Testing six moments of three qubits

X, Y, Z are Pauli matrices. Does any state have these means?
  (a) ⟨Z₃⟩ = 0.2, ⟨X₁X₂⟩ = 0.9, ⟨Y₁Y₃⟩ = −0.2, ⟨X₁X₂Z₃⟩ = 0.5, ⟨X₁Z₂X₃⟩ = −0.4, ⟨Z₁Z₂Z₃⟩ = −0.3
  (b) ⟨Z₃⟩ = 0, ⟨X₁X₂⟩ = 1, ⟨Y₁Y₃⟩ = 0.4, ⟨X₁X₂Z₃⟩ = 0.2, ⟨X₁Z₂X₃⟩ = 0.4, ⟨Z₁Z₂Z₃⟩ = −0.8
  (c) ⟨Z₃⟩ = 0.8, ⟨X₁X₂⟩ = 0.4, ⟨Y₁Y₃⟩ = 0.2, ⟨X₁X₂Z₃⟩ = 0.4, ⟨X₁Z₂X₃⟩ = 0, ⟨Z₁Z₂Z₃⟩ = −0.8
  (d) ⟨Z₃⟩ = −0.5, ⟨X₁X₂⟩ = −0.5, ⟨Y₁Y₃⟩ = 0.5, ⟨X₁X₂Z₃⟩ = 0.7, ⟨X₁Z₂X₃⟩ = −0.8, ⟨Z₁Z₂Z₃⟩ = 0.2

(a) For A = x₁·Z₁ + x₂·X₁X₃ + x₃·Z₂Z₃ + x₄·iX₁Y₃ + x₅·iX₂Y₃ with real x, every state has ⟨A†A⟩ = xᵀMx ≥ 0. Here Mᵢⱼ is the real part of ⟨Oᵢ†Oⱼ⟩, for the operators O in A:
  M₁₁ = 1; M₁₂ = 0; M₁₃ = ⟨Z₁Z₂Z₃⟩; M₁₄ = −⟨Y₁Y₃⟩; M₁₅ = 0
  M₂₂ = 1; M₂₃ = 0; M₂₄ = −⟨Z₃⟩; M₂₅ = −⟨X₁X₂Z₃⟩
  M₃₃ = 1; M₃₄ = ⟨X₁Z₂X₃⟩; M₃₅ = 0
  M₄₄ = 1; M₄₅ = ⟨X₁X₂⟩
  M₅₅ = 1
With the given numbers, M = [[1, 0, −0.3, 0.2, 0], [0, 1, 0, −0.2, −0.5], [−0.3, 0, 1, −0.4, 0], [0.2, −0.2, −0.4, 1, 0.9], [0, −0.5, 0, 0.9, 1]]. No principal 2 × 2 minor is negative. Completing squares,
  10xᵀMx = (1/10)(10x₁ − 3x₃ + 2x₄)² + (1/910)(91x₃ − 34x₄)² + (1/10)(10x₂ − 2x₄ − 5x₅)² + (1/30)(16x₄ + 15x₅)² − (824/1365)x₄².

The squared forms are independent, so a negative coefficient makes xᵀMx negative for some x, and no state has these means. For example, A = X₁X₃ − Z₂Z₃ − 3iX₁Y₃ + 3iX₂Y₃ demands 20 + 6⟨Z₃⟩ − 6⟨X₁X₂Z₃⟩ + 6⟨X₁Z₂X₃⟩ − 18⟨X₁X₂⟩ ≥ 0, but 20 + 6·0.2 − 6·0.5 + 6·(−0.4) − 18·0.9 = −0.4.

(b) With the given numbers, M = [[1, 0, −0.8, −0.4, 0], [0, 1, 0, 0, −0.2], [−0.8, 0, 1, 0.4, 0], [−0.4, 0, 0.4, 1, 1], [0, −0.2, 0, 1, 1]]. Completing squares,
  5xᵀMx = (1/5)(5x₂ − x₅)² + (1/120)(25x₄ + 24x₅)² + (1/5)(5x₁ − 4x₃ − 2x₄)² + (1/45)(9x₃ + 2x₄)² − (79/72)x₄².

No state has these means: A = Z₁ − X₁X₃ − Z₂Z₃ + 3iX₁Y₃ − 3iX₂Y₃ demands 21 − 2⟨Z₁Z₂Z₃⟩ − 6⟨Y₁Y₃⟩ + 6⟨Z₃⟩ − 6⟨X₁X₂Z₃⟩ − 6⟨X₁Z₂X₃⟩ − 18⟨X₁X₂⟩ ≥ 0, but 21 − 2·(−0.8) − 6·0.4 − 6·0.2 − 6·0.4 − 18 = −1.4.

(c) With the given numbers, M = [[1, 0, −0.8, −0.2, 0], [0, 1, 0, −0.8, −0.4], [−0.8, 0, 1, 0, 0], [−0.2, −0.8, 0, 1, 0.4], [0, −0.4, 0, 0.4, 1]]. Completing squares,
  5xᵀMx = (1/5)(−4x₁ + 5x₃)² + (1/45)(9x₁ − 5x₄)² + (1/5)(5x₂ − 4x₄ − 2x₅)² + (1/105)(2x₄ + 21x₅)² + (76/63)x₄².

No square has a negative coefficient, which proves nothing by itself. But the means are those of |↑↓↑⟩ + |↑↓↓⟩ + 4|↓↑↑⟩ + |↓↓↑⟩ − |↓↓↓⟩ (with Z = 1 on ↑), of squared norm 20.

(d) With the given numbers, M = [[1, 0, 0.2, −0.5, 0], [0, 1, 0, 0.5, −0.7], [0.2, 0, 1, −0.8, 0], [−0.5, 0.5, −0.8, 1, −0.5], [0, −0.7, 0, −0.5, 1]]. Completing squares,
  10xᵀMx = (2/5)(x₁ + 5x₃ − 4x₄)² + (1/240)(48x₁ − 17x₄)² + (1/10)(10x₂ + 5x₄ − 7x₅)² + (3/170)(−5x₄ + 17x₅)² − (445/816)x₄².

No state has these means: A = Z₁ − X₁X₃ + 2Z₂Z₃ + 3iX₁Y₃ + iX₂Y₃ demands 16 + 4⟨Z₁Z₂Z₃⟩ − 6⟨Y₁Y₃⟩ + 6⟨Z₃⟩ + 2⟨X₁X₂Z₃⟩ + 12⟨X₁Z₂X₃⟩ + 6⟨X₁X₂⟩ ≥ 0, but 16 + 4·0.2 − 6·0.5 + 6·(−0.5) + 2·0.7 + 12·(−0.8) + 6·(−0.5) = −0.4.